A particle in an undecomino

· A · B
C D E F
G H I J
K · · ·

A to K are unit squares. Bound the lowest eigenvalue λ of the continuum −∇² in the lettered region, with ψ = 0 on its walls. Which shared edges matter most to the lower bound?

Bounds are rounded outwards (lower ones down, upper ones up). Gaps, losses and percentages come from the printed bounds.

Enlarging the region lowers λ, so the enclosing 4×4 box gives λ ≥ π²(1/16 + 1/16) ≥ 1.233. Rounding it into a disc of the same area 11 also lowers it (Faber–Krahn), so λ ≥ 2.4048²π/11 ≥ 1.651. Along a wall-to-wall chord of length ℓ, the kinetic energy is at least π²/ℓ² per unit probability. Summed over the axis-parallel chords through a point, 1/ℓ² is 1/16 + 1/9 = 25/144 in C, D, F, G, H and J; 1/16 + 1/4 = 5/16 in E and I; 1/9 + 1 = 10/9 in A, B and K. So λ ≥ 25π²/144 ≥ 1.713.

The inscribed 4×2 rectangle CDEFGHIJ gives λ ≤ 5π²/16 ≤ 3.085. A better trial state mixes the normalized ground states of four rectangles, each extended by zero: u₁ on CDEFGHIJ (4×2, level 3.085), u₂ on ADH (1×3, level 10.97), u₃ on BFJ (1×3, level 10.97) and u₄ on CGK (1×3, level 10.97). Where they overlap, (∫uᵢuⱼ, ∫∇uᵢ·∇uⱼ) is (0.469, 0.805) for u₁u₂; (0.194, 0.334) for u₁u₃ and u₁u₄. These are rounded to the safe side, and ψ = 20u₁ + 2u₂ + u₃ + u₄ has ∫ψ² ≥ 459.04 and ∫|∇ψ|² ≤ 1390.94, so λ ≤ 3.031.

Hersch's method gives each shared edge its own number p, and adds p∫ψ² over that edge to the energy on one side and −p∫ψ² on the other, which changes nothing in total. Each square then separates into intervals with these Robin coefficients at their ends (∞ at walls), and λ is at least the lowest square's level. The table gives each interval's two coefficients and its ground state, with rounded constants and coordinates measured within the square, and adds up the exact levels, each rounded down.

square | x ends: ground state | y ends: ground state | level ≥
A | (∞, ∞): sin(πx) | (−2.7, ∞): sinh(2.67(1−y)) | 9.869 − 7.153 = 2.716
B | (∞, ∞): sin(πx) | (−2.7, ∞): sinh(2.67(1−y)) | 9.869 − 7.153 = 2.716
C | (∞, −1.01): sinh(0.173x) | (0.14, ∞): sin(1.66(1−y)) | −0.031 + 2.739 = 2.708
D | (1.01, 0.4): cos(1.10x − 0.74) | (0.1, 2.7): sin(1.23(1−y) + 0.43) | 1.199 + 1.502 = 2.701
E | (−0.4, 0.54): sinh(0.269(1−x) + 0.55) | (0.16, ∞): sin(1.67(1−y)) | −0.073 + 2.777 = 2.704
F | (−0.54, ∞): sin(1.12(1−x)) | (0.06, 2.7): sin(1.20(1−y) + 0.42) | 1.259 + 1.444 = 2.703
G | (∞, −0.41): sin(1.26x) | (2.7, −0.14): sin(1.06y + 0.38) | 1.575 + 1.133 = 2.708
H | (0.41, 0.07): cos(0.661x − 0.56) | (∞, −0.1): sin(1.50y) | 0.436 + 2.263 = 2.699
I | (−0.07, 0.87): cos(0.761x + 0.092) | (∞, −0.16): sin(1.46y) | 0.578 + 2.136 = 2.714
J | (−0.87, ∞): sin(0.616(1−x)) | (∞, −0.06): sin(1.53y) | 0.380 + 2.345 = 2.725
K | (∞, ∞): sin(πx) | (∞, −2.7): sinh(2.67y) | 9.869 − 7.153 = 2.716

Hence λ ≥ 2.699, set by H. Subdividing tightens this. Each row below uses the optimal p on its grid for the lower bound, and Rayleigh–Ritz with piecewise biquadratic functions for the upper one. Graded parts grow as 1:3:5:… from both ends.

parts per side | numbers p | functions | lower | upper | gap/upper | time
1 | 13 | 27 | 2.706 | 2.878 | 6.0% | 5 ms
2 equal | 70 | 141 | 2.745 | 2.847 | 3.6% | 10 ms
4 equal | 316 | 633 | 2.788 | 2.838 | 1.8% | 20 ms
8 equal | 1336 | 2673 | 2.811 | 2.834 | 0.81% | 90 ms
8 graded | 1336 | 2673 | 2.821 | 2.832 | 0.39% | 80 ms
16 graded | 5488 | 10977 | 2.8284 | 2.8314 | 0.11% | 0.5 s

The certificate's 2.699 closes 88% of the gap between the chords' 1.713 and the upper bound 2.8314.

The undivided squares give 2.706 with optimal p. Here one edge at a time is held at p = 0, a plain Neumann cut, and the others are re-optimized.

edge | size of its best p | λ ≥ | loss
A–D | 2.70 | 2.208 | 0.498
C–D | 1.02 | 2.485 | 0.221
G–K | 2.70 | 2.593 | 0.113
B–F | 2.70 | 2.618 | 0.088
D–E | 0.41 | 2.621 | 0.085
I–J | 0.88 | 2.624 | 0.082
E–F | 0.54 | 2.661 | 0.045
G–H | 0.40 | 2.671 | 0.035
E–I | 0.17 | 2.690 | 0.016
D–H | 0.09 | 2.700 | 0.006
C–G | 0.15 | 2.703 | 0.003
H–I | 0.07 | 2.704 | 0.002
F–J | 0.06 | 2.705 | 0.001